Stability against breakup of t π⁺ p̄ π⁻

Four point charges move in continuous three-dimensional space, with H = Σ pᵢ²/2mᵢ + Σᵢ<ⱼ qᵢqⱼ/rᵢⱼ and ħ = 1. Particles 1 to 4 are t, p̄, π⁺, π⁻, with charges +1, −1, +1, −1 and masses 26.58, 8.88, 1.321, 1.321 in muon masses, so that energies are in muonic hartree. Only Coulomb forces act, and nothing decays. E is the bottom of the spectrum, at zero total momentum. Labels such as 12 name groups of particles. Is there a bound state, and by how much?

All bounds are rounded outwards (lower ones down, upper ones up). Percentages come from the printed numbers and, except the first trial function's, are rounded down.

By the HVZ theorem the continuum starts at the lowest breakup into two fragments. A trial energy proves binding only against lower bounds on those. A fragment with no attraction counts as 0, and a pair with attraction −g/r and ν = 1/mᵢ + 1/mⱼ has −g²/(2ν). Triples are bounded below by a verified local energy (Barta) or by their pairs. Upper bounds come from Gaussians or from their own breakups. Rounded outwards:
12 (t p̄): g = 1, ν = 1/26.58 + 1/8.88, energy [−3.328122, −3.328121]
14 (t π⁻): g = 1, ν = 1/26.58 + 1/1.321, energy [−0.629228, −0.629227]
23 (p̄ π⁺): g = 1, ν = 1/8.88 + 1/1.321, energy [−0.574968, −0.574967]
34 (π⁺ π⁻): g = 1, ν = 1/1.321 + 1/1.321, energy −0.33025
123 (t p̄ π⁺): [−3.334240, −3.328121], not shown to be below its pair 12
124 (t p̄ π⁻): [−3.334080, −3.328121], not shown to be below its pair 12
134 (t π⁺ π⁻): [−0.630020, −0.629227], not shown to be below its pair 14
234 (p̄ π⁺ π⁻): [−0.575960, −0.574967], not shown to be below its pair 23

The breakups are:
fragments | their charges | energy
12 + 34 | 0, 0 | [−3.658372, −3.658371]
124 + 3 | −1, +1 | [−3.334080, −3.328121]
123 + 4 | +1, −1 | [−3.334240, −3.328121]
14 + 23 | 0, 0 | [−1.204196, −1.204194]
134 + 2 | +1, −1 | [−0.630020, −0.629227]
234 + 1 | −1, +1 | [−0.575960, −0.574967]
13 + 24 | +2, −2 | 0
The lowest is 12 + 34.

A first trial function is exp(−Σ aᵢⱼrᵢⱼ²), with a₁₂ = 13, a₁₄ = 0.0030, a₂₃ = 0.0025, a₃₄ = 0.12 and the rest zero. Its kinetic energy is (3/2)Σaν ≈ (3/2)(13 × 0.1502 + 0.0030 × 0.7946 + 0.0025 × 0.8696 + 0.12 × 1.514) ≈ 3.21. Each ⟨1/r⟩ is √(8/(πΩ)), where Ω is the pair's resistance in a network of conductances aᵢⱼ: Ω₁₂ = 0.07692, Ω₁₃ = 184.3, Ω₁₄ = 183.5, Ω₂₃ = 184.3, Ω₂₄ = 183.5, Ω₃₄ = 8.240. The potential energy is −5.754 + 0.1175 − 0.1178 − 0.1175 + 0.1178 − 0.5559 ≈ −6.31. The total, about −3.10, is 15% short of −3.658372.

Sums of such Gaussians, with every aᵢⱼ locally optimized as a random search adds terms, under a growing cap on their widths, give in ball arithmetic the upper bounds U. Margins are relative, and rounded down.
Gaussians | U | margin below −3.658372 | seconds
1 | −3.1019 | −15.3% | 0.1
3 | −3.5857 | −1.99% | 0.5
8 | −3.6494 | −0.246% | 1.4
20 | −3.657544 | −0.0227% | 3.2
60 | −3.658242 | −0.00356% | 6.4
200 | −3.658307 | −0.00178% | 22

The best U stays 6.4×10⁻⁵ above the fragments' upper bound, with ⟨r₂₃⟩ = 87 in the last trial state. So no binding is found, though these bounds don't exclude it. A separate splitting of H into triples gives E ≥ −3.670, so the binding energy is at most 0.0117.